Klein–Gordon levels of a spinless particle in the Yukawa potential, from both sides

In the continuum in three dimensions (ħ = c = 1, unit mass), (E − V)²ψ = (1 − ∇²)ψ with V = −0.35e^(−0.02r)/r. The less singular solution is taken at r = 0. Bound the lowest positive E for ℓ = 0, ℓ = 1 and ℓ = 2. Errors are relative to the binding energy 1 − E.

Bounds are rounded outwards (lower ones down, upper ones up). Errors come from the printed numbers.

In each sector, and for any φ(r), completing a square gives 1 − ∇² ≥ M = 1 + φ′ + (2ℓ + 2)φ/r − φ². A solution needs (E − V)² ≥ M somewhere, and V ≤ 0, so E ≥ inf L with L = V + √M. From above, a trial energy E < 1 is at or above the level once ⟨(E − V)²⟩ ≥ 1 + ⟨p²⟩ in some state, so any reduced radial function u gives E ≤ ⟨V⟩ + √(1 + ⟨p²⟩ − ⟨V²⟩ + ⟨V⟩²). From a simple start, and with coefficients from convex optimization, each step adds the term that does best and can be rounded and proved in interval arithmetic, with near ties going to the shorter formula. A few of the others, picked by rank, are compared with it, using unrounded and uncertified optima. The tables give L at a few radii, the lower bound's error, and the time to round and prove it. Errors are measured from the middle of a validated node count's interval.

Take ℓ = 0. As V ≥ −0.35/r, N = ½ + √(0.25 − 0.1225) ≈ 0.857071 gives E ≥ N/√(N² + 0.1225) ≥ 0.9257 (10%).
1. With φ = 0.16/r + 0.37, M = 0.1344/r² + 0.6216/r + 0.8631 and L ≥ 0.929, tightest at r ≈ 1.0 and ∞.
2. Adding r/(10 + r) removes 85% of the error. That gain would be 96% as large with e^(−0.1r) and 41% with e^(−2r). With φ = 0.143/r + 0.381 − 0.019r/(10 + r), M = 0.122551/r² + 0.653034/r + 0.854839 − 0.051566/(10 + r) + 0.014478r/(10 + r) + 0.019r/(10 + r)² − 0.000361r²/(10 + r)² and L ≥ 0.93202, tightest at r ≈ 2.1.
3. Adding r e^(−0.1r) removes 95% of the error. That gain would be 99% as large with e^(−0.2r) and 46% with e^(−0.1r). With φ = 0.14294/r + 0.37794 − 0.017r/(10 + r) + 0.00152r e^(−0.1r), φ′ + 2φ/r = 0.14294/r² + 0.75588/r − 0.034(15 + r)/(10 + r)² + 0.000152(30 − r)e^(−0.1r) and L ≥ 0.932526, tightest at r ≈ 3.7.
4. Adding r/√(25 + r²) removes 57% of the error. That gain would be 97% as large with r/(25 + r²) and 18% with 1/(1 + r). With φ = 0.143/r + 0.37779 − 0.0114r/(10 + r) + 0.00227r e^(−0.1r) − 0.00536r/√(25 + r²), φ′ + 2φ/r = 0.143/r² + 0.75558/r − 0.0228(15 + r)/(10 + r)² + 0.000227(30 − r)e^(−0.1r) − 0.00536(75 + 2r²)/(25 + r²)^(3/2) and L ≥ 0.93254, tightest at r ≈ 0.35, 2.6 and 5.6.
A node count gives 0.93255057 < E < 0.93255058.
step | L(0.3) | L(1.3) | L(3) | L(5.6) | L(10) | error | time
1 | 0.9447 | 0.9296 | 0.9319 | 0.9333 | 0.9339 | 5.3% | 50 ms
2 | 0.93525 | 0.93224 | 0.93216 | 0.93288 | 0.93385 | 0.79% | 0.1 s
3 | 0.932531 | 0.932539 | 0.932529 | 0.932552 | 0.932820 | 0.036% | 0.3 s
4 | 0.932543 | 0.932552 | 0.932541 | 0.932541 | 0.932656 | 0.016% | 0.4 s
u = r e^(−0.43r) has ⟨p²⟩ = 0.1849, ⟨V⟩ = −556549/3872000 ≈ −0.14374 and ⟨V²⟩ = 3895843/90000000 ≈ 0.04329, so the root is about 1.07809 and E ≤ 0.9344 (2.7%). u = r^0.86 e^(−0.379r) has ⟨p²⟩ ≈ 0.1995013889, ⟨V⟩ ≈ −0.1474874035 and ⟨V²⟩ ≈ 0.0547688098, so the root is about 1.0800394036 and E ≤ 0.9325521 (0.0023%). The Schrödinger level, near 0.94546 with its rest mass, is too high by about 19%.

Take ℓ = 1. As V ≥ −0.35/r, N = ½ + √(2.25 − 0.1225) ≈ 1.95860 gives E ≥ N/√(N² + 0.1225) ≥ 0.98440 (65%).
1. With φ = 0.3/r + 0.147, M = 0.81/r² + 0.4998/r + 0.978391 and L ≥ 0.98911, tightest at r ≈ 7.6 and ∞.
2. Adding 1/(50 + r) removes 91% of the error. That gain would be 96% as large with e^(−0.02r). With φ = 0.042/r + 0.138 + 2.1/(50 + r), M = 0.124236/r² + 0.540408/r + 0.980956 + 8.2236/(r(50 + r)) − 0.5796/(50 + r) − 6.51/(50 + r)² and L ≥ 0.99039, tightest at r ≈ 11.
3. Adding e^(−0.05r) removes 99% of the error. That gain would be 98% as large with r e^(−0.02r). With φ = 0.04141/r + 0.1363 + 2.676/(50 + r) − 0.014032e^(−0.05r), φ′ + 4φ/r = 0.12423/r² + 0.5452/r + 2.676(200 + 3r)/(r(50 + r)²) + 0.0007016(r − 80)e^(−0.05r)/r and L ≥ 0.99051888, tightest at r ≈ 5.6 and 16.
A node count gives 0.990519818 < E < 0.990519819.
step | L(4) | L(7.8) | L(13) | L(21) | L(30) | error | time
1 | 0.99346 | 0.98912 | 0.99000 | 0.99106 | 0.99157 | 15% | 40 ms
2 | 0.99111 | 0.99047 | 0.99041 | 0.99056 | 0.99073 | 1.4% | 0.1 s
3 | 0.99051948 | 0.99051912 | 0.99051903 | 0.99051982 | 0.99052675 | 0.0099% | 0.3 s
u = r² e^(−0.17r) has ⟨p²⟩ = 0.0289, ⟨V⟩ ≈ −0.0236697 and ⟨V²⟩ ≈ 0.0008453, so the root is about 1.0142066 and E ≤ 0.990537 (0.18%). u = r^1.93 e^(−0.169r) has ⟨p²⟩ ≈ 0.030683490, ⟨V⟩ ≈ −0.024548639 and ⟨V²⟩ ≈ 0.000920643, so the root is about 1.015069201 and E ≤ 0.99052057 (0.0079%).

Take ℓ = 2. As V ≥ −0.35/r, N = ½ + √(6.25 − 0.1225) ≈ 2.97538 gives E ≥ N/√(N² + 0.1225) ≥ 0.99315 (322%).
1. With φ = 1/r + 0.068, M = 4/r² + 0.272/r + 0.995376 and L ≥ 0.99768, tightest at r ≈ 21 and ∞.
2. Adding 1/(100 + r) removes 97% of the error. That gain would be 97% as large with e^(−0.01r). With φ = 0.025/r + 0.0495 + 7.03/(100 + r), M = 0.124375/r² + 0.294525/r + 0.99754975 + 41.8285/(r(100 + r)) − 0.69597/(100 + r) − 56.4509/(100 + r)² and L ≥ 0.998351, tightest at r ≈ 26 and 180.
3. Adding 1/(50 + r) removes 99% of the error. That gain would be 99% as large with r e^(−0.02r). With φ = 0.03/r + 0.0433 + 10.284/(100 + r) − 1.52859/(50 + r), φ′ + 6φ/r = 0.15/r² + 0.2598/r + 51.42(120 + r)/(r(100 + r)²) − 7.64295(60 + r)/(r(50 + r)²) and L ≥ 0.99837501, tightest at r ≈ 13, 32 and 77.
A node count gives 0.998375284 < E < 0.998375285.
step | L(10) | L(21) | L(33) | L(49) | L(80) | error | time
1 | 1.00216 | 0.99771 | 0.99816 | 0.99861 | 0.99882 | 43% | 40 ms
2 | 0.998612 | 0.998361 | 0.998358 | 0.998383 | 0.998390 | 1.5% | 0.1 s
3 | 0.99837682 | 0.99837533 | 0.99837502 | 0.99837532 | 0.99837503 | 0.017% | 0.2 s
u = r³ e^(−0.1r) has ⟨p²⟩ = 0.01, ⟨V⟩ = −35000/5314683 ≈ −0.0065855 and ⟨V²⟩ = 49/746496 ≈ 0.0000656, so the root is about 1.0049765 and E ≤ 0.998391 (0.97%). u = r^2.73 e^(−0.0938r) has ⟨p²⟩ ≈ 0.010644148, ⟨V⟩ ≈ −0.006916688 and ⟨V²⟩ ≈ 0.000074766, so the root is about 1.005294595 and E ≤ 0.9983780 (0.17%).

Without the node counts, the best bounds above put the steps from one of these levels to the next between 0.057966 and 0.057981, and between 0.0078544 and 0.0078592.